The magnetization curve of the spin-(½, ½, ½, 1, ½) Heisenberg Lieb ladder

Each cell n ∈ ℤ has spins aₙ, bₙ, cₙ, dₙ and fₙ of lengths ½, ½, ½, 1 and ½ (ħ = 1), and

H = H₀ − h Sᶻ_total, with H₀ = Σₙ [aₙ·dₙ + dₙ·aₙ₊₁ + cₙ·fₙ + fₙ·cₙ₊₁ + 0.5 (aₙ·bₙ + bₙ·cₙ)].

Bound M, the ground state's Sᶻ per cell, for h ≥ 0.

Bounds on energies, M and h are rounded outwards (lower ones down, upper ones up). Widths come from the printed bounds.

Let e(h) be the ground-state energy per cell. At h = 1.25, the translates of

K = a₂·d₂ + d₁·a₂ + c₁·f₁ + f₁·c₂ + 0.5 a₂·b₂ + 0.5 b₂·c₂ − 1.25 aᶻ₂ − 1.25 bᶻ₂ − 0.5 cᶻ₁ − 0.75 cᶻ₂ − 0.625 dᶻ₁ − 0.625 dᶻ₂ − 1.25 fᶻ₁

add up to H. The lowest sectors of K begin at −3.433 for total Sᶻ = ½ (66 states), −3.972 for 3/2 (47), −4.208 for 5/2 (23) and −3.605 for 7/2 (7). So e(1.25) ≥ −4.208.

Below, L ≤ e comes in the same way from clusters of up to nine spins, with the best added operator that cancels between translates. These are separate certificates, which are not printed, and L(1.25) = −3.97 improves on the bound from K. A matrix-product state with ⟨H₀⟩ ≤ ε and magnetization m (both rounded safely) gives e ≤ U = ε − hm, rounded up. Reversing all spins shows that M ≥ 0 for h > 0. A ground state at h is a trial state at h′, so (h′ − h)M ≤ U(h) − L(h′), and the best h′ on each side gives the last column. A cluster certificate proves M = 3 for h > 3.188.

h | ε | m | U | L | proved M
0 | −2.5418 | 1 | −2.5418 | −2.657 | within ±1.13
0.25 | −2.5418 | 1 | −2.7918 | −2.898 | 0.53 to 1.17
0.5 | −2.5418 | 1 | −3.0418 | −3.145 | 0.76 to 1.24
0.75 | −2.5418 | 1 | −3.2918 | −3.397 | 0.84 to 1.35
1 | −2.388 | 1.181 | −3.569 | −3.669 | 0.91 to 1.47
1.25 | −2.2773 | 1.2795 | −3.8766 | −3.97 | 0.97 to 1.56
1.5 | −2.1366 | 1.3817 | −4.2091 | −4.303 | 1.08 to 1.68
1.75 | −1.9348 | 1.5055 | −4.5694 | −4.669 | 1.20 to 1.88
2 | −1.5664 | 1.7003 | −4.967 | −5.045 | 1.32 to 2.16
2.25 | −0.4651 | 2.2209 | −5.4621 | −5.507 | 1.66 to 2.51
2.5 | −0.1171 | 2.3678 | −6.0366 | −6.097 | 2.11 to 2.62
2.75 | 0.2406 | 2.504 | −6.6454 | −6.719 | 2.27 to 2.71
3 | 0.7286 | 2.6732 | −7.291 | −7.344 | 2.38 to 2.84
3.25 | 1.75 | 3 | −8 | −8 | 3

The trial states stay at m ≈ 1 (1/3 of saturation) from h = 0 to 0.75, but with U − L up to 0.1152 there, M is held only loosely. The trial state at h = 0 has, averaged over n, ⟨aᶻₙ⟩ = −0.326, ⟨bᶻₙ⟩ = 0.455, ⟨cᶻₙ⟩ = −0.269, ⟨dᶻₙ⟩ = 0.835, ⟨fᶻₙ⟩ = 0.305, ⟨aₙ·dₙ⟩ = −0.715, ⟨dₙ·aₙ₊₁⟩ = −0.715, ⟨cₙ·fₙ⟩ = −0.419, ⟨fₙ·cₙ₊₁⟩ = −0.419, ⟨aₙ·bₙ⟩ = −0.242 and ⟨bₙ·cₙ⟩ = −0.307.

At h = 0.5, the rows 0 and 1.25 give (−2.657 + 3.0418)/0.5 ≤ M ≤ (−3.0418 + 3.97)/0.75. That interval depends on the cluster (a run of sites in the order a₁, b₁, c₁, d₁, f₁, a₂, …) as follows.

best of up to three clusters of each length, by the sum of both L | L(0) | L(1.25) | M(0.5) | width, as a part of saturation | time
d₁…f₂ | −2.678 | −4.27 | 0.72 to 1.64 | 31% | 0.4 s
b₁…d₂ | −2.761 | −4.198 | 0.56 to 1.55 | 33% | 2 s
first table (up to 9 spins) | −2.657 | −3.97 | 0.76 to 1.24 | 16% | 6 s

The rounded table can't prove an exactly flat plateau, but it limits how wide one can be. A state of magnetization M has ⟨H₀⟩ ≥ L + hM for every row of the first table. To be a ground state it must lie at or below every trial energy, which is possible only between the fields listed here for chosen values of M.

M | ⟨H₀⟩ ≥ | lowest h | highest h
0 | −2.657 | 0 | (−2.5418 + 2.657)/1 ≤ 0.12
1 | −2.645 | 0 | (−2.2773 + 2.645)/(1.2795 − 1) ≤ 1.32
2 | −1.007 | (−1.007 + 1.9348)/(2 − 1.5055) ≥ 1.87 | (−0.1171 + 1.007)/(2.3678 − 2) ≤ 2.42